The Ising ferromagnet in a field on a three-dimensional net with coordination 5 and 7, from its Lee–Yang zeros

The infinite net has sites A and B in each cell (r₁,r₂,r₃). The bonds are A–B, A–B(−1,0,0), A–B(0,−1,0), A–B(0,0,−1), A–B(−1,−1,0), B–B(1,0,0) and their translates, where a bare letter means cell 0. Relative to all spins up, each bond of unlike spins has weight u = e^(−2βJ) = 3/5, and each down spin z = e^(−2βh) = 1/3. Bound p = lim (ln Z)/N per site.

Bounds, including that on the zeros' angle, are rounded outwards (lower ones down, upper ones up). Gaps come from the printed numbers.

By Lee and Yang all zeros lie at z = e^(iθ), so p is the mean of g(x) = ½ ln(4/9 + (1/3)x) over x = 2 − 2cos θ in [0, 4], and g's derivatives alternate in sign. The cluster expansion p = Σ bₖzᵏ gives cₖ = ⟨cos kθ⟩ = −k bₖ, and then ⟨x⟩ = 2 − 2c₁, ⟨x²⟩ = 6 − 8c₁ + 2c₂, and so on.

A cell has one site of coordination 5 and one site of coordination 7, six bonds, two triangles and two four-rings. Expanding the density of down spins on Weitz's tree of self-avoiding walks gives, per cell of two sites:
2b₁ = u⁵ + u⁷, so c₁ ≈ −0.05288
2b₂ = (9/2)u¹⁰ − 4u¹² − (3/2)u¹⁴, so c₂ ≈ −0.01733
2b₃ = 12u¹³ − (32/3)u¹⁵ − 23u¹⁷ + 19u¹⁹ + (10/3)u²¹, so c₃ ≈ −0.01199
2b₄ = u¹⁴ + 23u¹⁶ + 19u¹⁸ − (903/4)u²⁰ + 211u²² + 67u²⁴ − 87u²⁶ − (35/4)u²⁸, so c₄ ≈ −0.007778
2b₅ = 6u¹⁷ + 49u¹⁹ + 175u²¹ − 1089u²³ + (3206/5)u²⁵ + 1858u²⁷ − 2081u²⁹ + 29u³¹ + 387u³³ + (126/5)u³⁵, so c₅ ≈ −0.005552
2b₆ = 23u²⁰ + 162u²² + 549u²⁴ − 3318u²⁶ − 2639u²⁸ + 21246u³⁰ − 19981u³² − (13967/2)u³⁴ + (44612/3)u³⁶ − (4329/2)u³⁸ − 1688u⁴⁰ − 77u⁴², so c₆ ≈ −0.004031
The next cₖ are about −0.00309, −0.00242.

For k = 0, 1, …, the moments mₖ = ⟨xᵏ⟩ begin 1, 164512/78125, then about 6.38836, 21.4024, 75.1282, 270.985. The means of (4 − x)xᵏ begin 147988/78125, then about 2.03465, 4.15108, 10.4812, 29.5282. These means, and the rules and series below, use the unrounded cₖ.

A Gauss, Radau or Lobatto rule replaces the spectrum by a few weighted nodes with the same moments up to order K, fixing none, one or both ends of x's range as nodes. The others are the roots of a polynomial that is orthogonal under the weight which vanishes at those ends. The rule integrates a Hermite interpolant of g, whose remainder has one sign, so rules with a node at 0 give lower bounds and the others upper bounds.
K = 1: Lobatto gives 0.4736 g(0) + 0.5264 g(4) ≈ −0.192 + 0.151, so p ≥ −0.041.
   Gauss gives g(2.106), so p ≤ 0.069.
K = 2: Radau gives 0.3059 g(0) + 0.6941 g(3.034) ≈ −0.124 + 0.130, so p ≥ 0.006.
   Radau gives 0.6474 g(1.074) + 0.3526 g(4) ≈ −0.0712 + 0.1014, so p ≤ 0.031.
K = 3: Lobatto gives 0.22424 g(0) + 0.50887 g(2.0402) + 0.2669 g(4) ≈ −0.09092 + 0.02986 + 0.07678, so p ≥ 0.0157.
   Gauss, from the roots of x² − 4.0683x + 2.1784, gives 0.4744 g(0.6344) + 0.5256 g(3.434) ≈ −0.1000 + 0.1217, so p ≤ 0.0217.
K = 4: Radau, from the roots of x² − 5.0448x + 5.1410, gives 0.176276 g(0) + 0.39920 g(1.4172) + 0.4245 g(3.628) ≈ −0.07147 − 0.01733 + 0.10677, so p ≥ 0.0179.
   Radau, from the roots of x² − 3.063927x + 1.099623, gives 0.3725 g(0.4151) + 0.413591 g(2.64878) + 0.213899 g(4) ≈ −0.10055 + 0.05856 + 0.06153, so p ≤ 0.0196.

Gaps are relative to the last row's midpoint, p ≈ 0.0188.
K | p ≥ | p ≤ | gap/p
5 | 0.01854 | 0.01899 | 2.4%
6 | 0.01870 | 0.01883 | 0.69%
7 | 0.018747 | 0.018785 | 0.20%
8 | 0.018760 | 0.018772 | 0.064%
These rules and 8 exact moments took 5 s. Up to K = 1 the lower rules don't beat the trivial p ≥ 0. The cluster expansion begins with about 0.01763 + 0.0009626 + 0.0001481 + 2.401×10⁻⁵ ≈ 0.01876. Over a range of z, until the bounds grow wide, K = 8 gives:
z | p ≥ | p ≤
1/10 | 0.005378 | 0.005379
1/4 | 0.013831 | 0.013833
1/3 | 0.018760 | 0.018772
1/2 | 0.02907 | 0.02948

The magnetization is M = ⟨(8/9)/(4/9 + (1/3)x)⟩. That function's derivatives have the opposite signs, so the K = 8 rules swap sides and give 0.95966 ≤ M ≤ 0.95986. The lowest node of the upper rule for p, x = 0.1311, proves that zeros come within 0.365 radians of z = 1.